An SU(N) antiferromagnet on a graph of six sites and eight bonds

Each site has one of N colours A, B, …, and Pᵢⱼ swaps two sites. Enclose the lowest eigenvalue E₀ of
  (a) H = 2P₁₂ + 2P₂₃ + 2P₂₄ + 3P₃₅ + 3P₃₆ + 3P₄₅ + 3P₄₆ + 3P₅₆, with N = 3
  (b) H = 3P₁₂ + P₂₃ + P₂₄ + P₃₅ + 3P₃₆ + P₄₅ + 3P₄₆ + 3P₅₆, with N = 3
  (c) H = P₁₂ + 3P₂₃ + P₂₄ + 3P₃₅ + 3P₃₆ + P₄₅ + P₄₆ + P₅₆, with N = 3

Bounds are rounded outwards (lower ones down, upper ones up). Percentages come from the rounded numbers as printed.

(a) Each swap is ±1, so E₀ ≥ −21. A group of sites is classified by Young diagrams of at most N rows, written by their row lengths. The sum of the swaps of a new site with the group equals the content of the new box, its column minus its row (Jucys and Murphy). Too few colours forbid the lowest contents. The swaps of two new sites with a group add up to their two contents minus their own swap, which must be 1 if their boxes share a row and −1 if they share a column. Split H into the left sides of
  (1/2)(P₁₂ + P₂₃ + P₂₄) ≥ −1: site 2's box has content at least 1 − N = −2
  (3/2)(P₂₃ + P₃₅ + P₃₆ + P₂₄ + P₄₅ + P₄₆) ≥ −9/2: adding 3 and 4 to {2, 5, 6} gives at least 1 + 2 − 1 from (1, 1, 1), 0 − 2 − 1 from (2, 1), −1 + 0 − 1 from (3)
  (3/2)(P₃₅ + P₄₅ + P₅₆) ≥ −3: site 5's box has content at least −2
  (3/2)(P₃₆ + P₄₆ + P₅₆) ≥ −3: site 6's box has content at least −2
  (3/2)P₁₂ ≥ −3/2
The shared terms add up: 3/2 + 1/2 = 2 for P₁₂; 1/2 + 3/2 = 2 for P₂₃, P₂₄; 3/2 + 3/2 = 3 for P₃₅, P₃₆, P₄₅, P₄₆, P₅₆. So E₀ ≥ −13.

For an upper bound, take the antisymmetric states of colours ABC on sites 1, 2 and 3; ABC on sites 4, 5 and 6. A swap is −1 within a group, and between groups its mean is the chance that the two colours agree. So ⟨H⟩ = 2·(−1) + 2·(−1) + 2·(1/3) + 3·(1/3) + 3·(1/3) + 3·(−1) + 3·(−1) + 3·(−1) = −31/3 ≤ −10.3333.

Hence −13 ≤ E₀ ≤ −10.3333, a gap of 15% of the trial energy's depth below the spectrum's mean (at 7). Numerically (uncertified) E₀ ≈ −13.0000, so the upper bound has all of the slack.

(b) Each swap is ±1, so E₀ ≥ −16. Split H into the left sides of
  (1/2)(P₁₂ + P₂₃ + P₂₄) ≥ −1: site 2's box has content at least −2
  (1/2)(P₂₃ + P₃₅ + P₃₆ + P₂₄ + P₄₅ + P₄₆) ≥ −3/2: adding 3 and 4 to {2, 5, 6} gives at least 1 + 2 − 1 from (1, 1, 1), 0 − 2 − 1 from (2, 1), −1 + 0 − 1 from (3)
  (1/2)(P₃₅ + P₄₅ + P₅₆) ≥ −1: site 5's box has content at least −2
  (5/2)(P₃₆ + P₄₆ + P₅₆) ≥ −5: site 6's box has content at least −2
  (5/2)P₁₂ ≥ −5/2
Here 5/2 + 1/2 = 3 for P₁₂; 1/2 + 1/2 = 1 for P₂₃, P₂₄, P₃₅, P₄₅; 1/2 + 5/2 = 3 for P₃₆, P₄₆, P₅₆. So E₀ ≥ −11.

For an upper bound, take the antisymmetric states of colours ABC on sites 1, 2 and 3; ABC on sites 4, 5 and 6. So ⟨H⟩ = 3·(−1) − 1 + 1/3 + 1/3 + 3·(1/3) − 1 + 3·(−1) + 3·(−1) = −28/3 ≤ −9.3333.

Hence −11 ≤ E₀ ≤ −9.3333, a gap of 11% of the trial energy's depth below the spectrum's mean (at 16/3). Numerically E₀ ≈ −11.0000, so the upper bound has all of the slack.

(c) Each swap is ±1, so E₀ ≥ −14. Split H into the left sides of
  (1/2)(P₁₂ + P₂₃ + P₂₄) ≥ −1: site 2's box has content at least −2
  2(P₂₃ + P₃₅ + P₃₆) ≥ −4: site 3's box has content at least −2
  (1/2)(P₂₃ + P₃₅ + P₃₆ + P₂₄ + P₄₅ + P₄₆) ≥ −3/2: adding 3 and 4 to {2, 5, 6} gives at least 1 + 2 − 1 from (1, 1, 1), 0 − 2 − 1 from (2, 1), −1 + 0 − 1 from (3)
  (1/2)(P₃₅ + P₄₅ + P₅₆) ≥ −1: site 5's box has content at least −2
  (1/2)(P₃₆ + P₄₆ + P₅₆) ≥ −1: site 6's box has content at least −2
  (1/2)P₁₂ ≥ −1/2
Here 1/2 + 1/2 = 1 for P₁₂, P₂₄, P₄₅, P₄₆, P₅₆; 1/2 + 2 + 1/2 = 3 for P₂₃; 2 + 1/2 + 1/2 = 3 for P₃₅, P₃₆. So E₀ ≥ −9.

For an upper bound, take the antisymmetric states of colours ABC on sites 1, 2 and 4; ABC on sites 3, 5 and 6. So ⟨H⟩ = −1 + 3·(1/3) − 1 + 3·(−1) + 3·(−1) + 1/3 + 1/3 − 1 = −22/3 ≤ −7.3333.

Hence −9 ≤ E₀ ≤ −7.3333, a gap of 14% of the trial energy's depth below the spectrum's mean (at 14/3). Numerically E₀ ≈ −8.5800, so the upper bound has 75% of the slack.